The vorticity at which a superconducting disc nucleates in a non-uniform field

The linearized Ginzburg–Landau operator H = (−i∇ − A)² + 4r² acts on the continuum disc r < 1, with ∂ψ/∂r = −½ψ at r = 1. The field is B = 4 + 12r², plus a line of 2/3 flux quanta at the centre, where ψ vanishes, so A_φ = (2/3)/r + 2r + 3r³. Which angular factor e^(imφ) has the lowest level E, and what is E?

Bounds are rounded outwards (lower ones down, upper ones up). Gaps come from the printed numbers.

The enclosed flux is Φ = 2/3 + 2r² + 3r⁴ quanta, and sector m has the potential (m − Φ)²/r² + 4r². Since 2/3 ≤ Φ ≤ 17/3, any m < 0 or m > 6 has a higher potential everywhere than the nearer of those two, and can't be lowest. Put x = r² and write the radial function as r^|m − 2/3| f(x). For f > 0 obeying the boundary conditions, a sector's lowest level lies within the range of Hf/f (Barta). When its numerator and denominator are expanded in x^j(1 − x)^(n − j), with n the larger degree, Hf/f is a weighted mean of the ratios of their coefficients. Numerical solutions suggest separating the sectors at 8.1.

m = 1: Hf = [−12x f″ − 16f′ − (4 − 18x − 36x² − 27x³)f]/3, with f′(1) = −(5/12)f(1).
  f = 55 − 95x + 72x² − 26x³ + 6x⁴, f′ = −95 + 144x − 78x² + 24x³,
  Hf/f = (1300 − 2662x + 3102x² − 1783x³ − 465x⁴ + 1116x⁵ − 486x⁶ + 162x⁷)/(165 − 285x + 216x² − 78x³ + 18x⁴).
The ratios are 1300/165 ≈ 7.88, 6438/870 ≈ 7.40, 14430/1971 ≈ 7.32, 19297/2502 ≈ 7.71, 15683/1941 ≈ 8.08, 7413/936 ≈ 7.92, 1857/267 ≈ 6.96, 284/36 ≈ 7.89, all below 8.1.

m = 0: Hf = [−12x f″ − 20f′ + (8 + 36x + 36x² + 27x³)f]/3, with f′(1) = −(7/12)f(1).
  f = 33 − 35x + 14x², f′ = −35 + 28x,
  Hf/f = (964 + 12x + 40x² + 135x³ − 441x⁴ + 378x⁵)/(99 − 105x + 42x²).
The ratios are 964/99 ≈ 9.74, 4832/390 ≈ 12.39, 9728/612 ≈ 15.90, 9967/486 ≈ 20.51, 4817/201 ≈ 23.97, 1088/36 ≈ 30.22, all above 8.1.

m = 2: Hf = [−12x f″ − 28f′ − (16 − 36x² − 27x³)f]/3, with f′(1) = −(11/12)f(1).
  f = 54 − 80x + 43x² − x³ − 6x⁴ + 2x⁵, f′ = −80 + 86x − 3x² − 24x³ + 10x⁴,
  Hf/f = (1376 − 2160x + 1412x² + 130x³ − 1276x⁴ + 1093x⁵ − 243x⁶ − 90x⁷ + 54x⁸)/(162 − 240x + 129x² − 3x³ − 18x⁴ + 6x⁵).
The ratios are 1376/162 ≈ 8.49, 8848/1056 ≈ 8.38, 24820/2985 ≈ 8.31, 40298/4803 ≈ 8.39, 41274/4842 ≈ 8.52, 26985/3156 ≈ 8.55, 11028/1311 ≈ 8.41, 2609/321 ≈ 8.13, 296/36 ≈ 8.22, all above 8.1.

m = 3: Hf = [−12x f″ − 40f′ − (28 + 18x − 36x² − 27x³)f]/3, with f′(1) = −(17/12)f(1).
  f = 58 − 81x + 41x² − 6x³, f′ = −81 + 82x − 18x²,
  Hf/f = (1616 − 3040x + 3550x² − 1920x³ − 603x⁴ + 891x⁵ − 162x⁶)/(174 − 243x + 123x² − 18x³).
The ratios are 1616/174 ≈ 9.29, 6656/801 ≈ 8.31, 12590/1518 ≈ 8.29, 14200/1524 ≈ 9.32, 8777/864 ≈ 10.16, 2621/267 ≈ 9.82, 332/36 ≈ 9.22, all above 8.1.

m = 4: Hf = [−12x f″ − 52f′ − (40 + 36x − 36x² − 27x³)f]/3, with f′(1) = −(23/12)f(1).
  f = 64 − 85x + 37x² − 4x³, f′ = −85 + 74x − 12x²,
  Hf/f = (1860 − 3640x + 4796x² − 2504x³ − 819x⁴ + 855x⁵ − 108x⁶)/(192 − 255x + 111x² − 12x³).
The ratios are 1860/192 ≈ 9.69, 7520/897 ≈ 8.38, 14496/1716 ≈ 8.45, 17480/1722 ≈ 10.15, 11945/960 ≈ 12.44, 3849/285 ≈ 13.51, 440/36 ≈ 12.22, all above 8.1.

m = 5: Hf = [−12x f″ − 64f′ − (52 + 54x − 36x² − 27x³)f]/3, with f′(1) = −(29/12)f(1).
  f = 73 − 93x + 32x², f′ = −93 + 64x,
  Hf/f = (2156 − 3970x + 5986x² − 3105x³ − 1359x⁴ + 864x⁵)/(219 − 279x + 96x²).
The ratios are 2156/219 ≈ 9.84, 6810/816 ≈ 8.35, 11666/1170 ≈ 9.97, 12593/804 ≈ 15.66, 5289/267 ≈ 19.81, 572/36 ≈ 15.89, all above 8.1.

m = 6: Hf = [−12x f″ − 76f′ − (64 + 72x − 36x² − 27x³)f]/3, with f′(1) = −(35/12)f(1).
  f = 79 − 99x + 32x², f′ = −99 + 64x,
  Hf/f = (2468 − 4984x + 7924x² − 3735x³ − 1521x⁴ + 864x⁵)/(237 − 297x + 96x²).
The ratios are 2468/237 ≈ 10.41, 7356/888 ≈ 8.28, 12668/1278 ≈ 9.91, 14813/876 ≈ 16.91, 7185/285 ≈ 25.21, 1016/36 ≈ 28.22, all above 8.1.

So the ground state has m = 1. Polynomials fitted to flatten Hf/f about the numerical energies, checked exactly, for it and for m = 2, which lies about 0.749 higher:
degree | E ≥ | E ≤ | m = 2 level ≥ | ≤ | E's gap/splitting | seconds
3 | 7.0 | 8.3 | 8.24 | 8.54 | 1.7 | 0.02
4 | 7.49 | 7.81 | 8.27 | 8.52 | 0.43 | 0.02
6 | 7.6348 | 7.6388 | 8.3843 | 8.3868 | 0.0053 | 0.02
8 | 7.63669 | 7.63685 | 8.385513 | 8.385588 | 2.1e-4 | 0.03
11 | 7.63677294 | 7.63677329 | 8.38555076 | 8.38555092 | 4.7e-7 | 0.05

The candidate sectors' lowest levels are about 16.395 (m = 0), 7.637 (m = 1), 8.386 (m = 2), 9.266 (m = 3), 11.340 (m = 4), 15.059 (m = 5) and 20.621 (m = 6).

The lowest sector as B is scaled, with the flux line fixed:
factor | m | lower | upper
0.3 | 1 | 3.8541 | 3.8542
0.55 | 1 | 4.7829 | 4.7830
0.85 | 1 | 6.6108 | 6.6109
1 | 1 | 7.6367 | 7.6368
1.1 | 1 | 8.3168 | 8.3169